How much do the electrons of Bi⁷⁺ repel?

The bismuth ion Bi⁷⁺ has 76 electrons and a fixed nucleus, with H = Σᵢ(−½∇ᵢ² − 83/rᵢ) + W (continuum, nonrelativistic, atomic units), where W sums 1/rᵢⱼ over 2850 pairs. Bound ⟨W⟩ and ⟨Σ1/rᵢ⟩ in an exact ground state, of energy E.

Bounds are rounded outwards (lower ones down, upper ones up). The gap and percentages come from the printed numbers.

The Hartree–Fock determinant [Xe] 4f¹⁴ 5d⁸ ³F gives E ≤ −20083. So for any number t, a lower bound L on H + tW gives, in the ground state, t⟨W⟩ ≥ L − E ≥ L + 20083. Smearing the 76 electrons to Gaussians of width s lowers their repulsion, and their difference from a screening charge (charges q shaped like exp(−r²/a²)) has a positive Coulomb energy. Dropping that square gives Onsager's inequality W ≥ Σᵢu(rᵢ) − D, with u(r) = maxₛ[Σq erf(r/√(a² + s²))/r − 1/(√(2π)s)] and D = ΣΣqq′/√(π(a² + a′²)). That leaves independent electrons, whose lowest levels we add up. At t = 0, (q, a) = (3.6, 0.025), (14.8, 0.093), (33.3, 0.29), (23.8, 0.76) gives D ≤ 7629.89 (the unrounded sum of self-energies near 207, 940, 1525, 297 and cross terms near 624, 465, 127, 1826, 519, 1099). At a few radii, with one term for each Gaussian and the smeared electron's self-energy last, adding the terms as rounded:

r | best s | u(r) | screened charge 83 − ru
0.01 | 0.013 | 138 + 177 + 129 + 35 − 31 = 448 | 78.5
0.03 | 0.018 | 100 + 171 + 129 + 35 − 22 = 413 | 70.6
0.1 | 0.037 | 35.9 + 124.7 + 123.7 + 35.1 − 10.8 = 308.6 | 52.1
0.3 | 0.088 | 12.0 + 49.3 + 93.1 + 33.4 − 4.5 = 183.3 | 28.0
1 | 0.31 | 3.60 + 14.80 + 33.27 + 21.78 − 1.29 = 72.16 | 10.8
3 | 1.2 | 1.20 + 4.93 + 11.09 + 7.91 − 0.33 = 24.80 | 8.6

Lower bounds on the filled levels of −½∇² − 83/r + u are 1s² −3009.91, 2s² −516.95, 2p⁶ −500.04, 3s² −128.81, 3p⁶ −120.33, 3d¹⁰ −104.06, 4s² −32.84, 4p⁶ −29.01, 4d¹⁰ −21.79, 4f¹⁴ −11.92, 5s² −9.08, 5p⁶ −7.69, 5d⁸ −5.31, so E ≥ −12805.46 − 7629.89 ≥ −20436. That gap, 353 or 1.8% of the upper bound's size, gets divided by t, so t can't be small, while a large t distorts the atom.

The ground state's kinetic energy is |E| (virial theorem), so rescaling it gives the sharper 2|E| − t⟨W⟩ ≤ 2√(|E||L|). As |E| − √(|E||L|) grows with |E| here, 20083 may stand for |E|. The table shows both versions.

t | L | ⟨W⟩, plain | ⟨W⟩, rescaled
−1 | −29761 | ≤ 9678 | ≤ 8730
−0.95 | −29201 | ≤ 9598 | ≤ 8703
−0.7 | −26540 | ≤ 9225 | ≤ 8583
−0.5 | −24588 | ≤ 9010 | ≤ 8555
−0.3 | −22797 | ≤ 9047 | ≤ 8761
−0.2 | −21965 | ≤ 9410 | ≤ 9200
−0.1 | −21177 | ≤ 10940 | ≤ 10795
0.07 | −19947 | ≥ 1942 | ≥ 1946
0.15 | −19425 | ≥ 4386 | ≥ 4423
0.2 | −19122 | ≥ 4805 | ≥ 4863
0.3 | −18571 | ≥ 5040 | ≥ 5138
0.5 | −17668 | ≥ 4830 | ≥ 4984
0.7 | −16919 | ≥ 4520 | ≥ 4713

At t = −0.5, with u and D multiplied by 0.5, (q, a) = (2.7, 0.021), (11.5, 0.072), (33, 0.2), (28.7, 0.45) gives 0.5D ≤ 4968.43 (the unrounded sum of self-energies near 69.2, 366, 1086, 365 and cross terms near 234, 250, 97.0, 1007, 409, 1085) and, per electron, the lower bounds 1s² −3192.85, 2s² −659.27, 2p⁶ −649.69, 3s² −232.46, 3p⁶ −227.10, 3d¹⁰ −216.86, 4s² −107.17, 4p⁶ −104.26, 4d¹⁰ −98.72, 4f¹⁴ −91.01, 5s² −60.22, 5p⁶ −58.68, 5d⁸ −55.79, so H + tW ≥ −19618.58 − 4968.43 ≥ −24588. Hence ⟨W⟩ ≤ 2(20083 − √(20083 × 24588))/(−0.5) ≤ 8555.

At t = 0.3, with u and D multiplied by 1.3, (q, a) = (4.4, 0.028), (16.6, 0.11), (27.9, 0.35), (16.3, 1.1) gives 1.3D ≤ 7277.61 (the unrounded sum of self-energies near 359, 1299, 1153, 125 and cross terms near 944, 513, 95.6, 1852, 359, 578) and, per electron, the lower bounds 1s² −2942.71, 2s² −472.55, 2p⁶ −451.67, 3s² −103.78, 3p⁶ −94.02, 3d¹⁰ −75.47, 4s² −19.53, 4p⁶ −15.64, 4d¹⁰ −8.59, 5s² −1.67, 5p⁶ −0.60, 22 at the edge of the continuum −0.01, so H + tW ≥ −11292.88 − 7277.61 ≥ −18571. Hence ⟨W⟩ ≥ 2(20083 − √(20083 × 18571))/0.3 ≥ 5138.

So 5138 ≤ ⟨W⟩ ≤ 8555, around the determinant's 7358. The width is 46% of that value and 9.7 times the energy gap, and rescaling removed 14% of the plain interval. The virial theorem also gives 83⟨Σ1/rᵢ⟩ = ⟨W⟩ + 2|E|, so ⟨Σ1/rᵢ⟩ is between (5138 + 40166)/83 ≥ 545 and (8555 + 40872)/83 ≤ 596. The determinant has 2 × 82.5 + 2 × 19.5 + 6 × 19.5 + 2 × 7.6 + 6 × 7.5 + 10 × 7.5 + 2 × 3.4 + 6 × 3.3 + 10 × 3.1 + 14 × 2.8 + 2 × 1.4 + 6 × 1.4 + 8 × 1.1 ≈ 573, subshell by subshell. The ratio of repulsion to nuclear attraction, ⟨W⟩/(⟨W⟩ + 2|E|), lies between 0.111 and 0.176.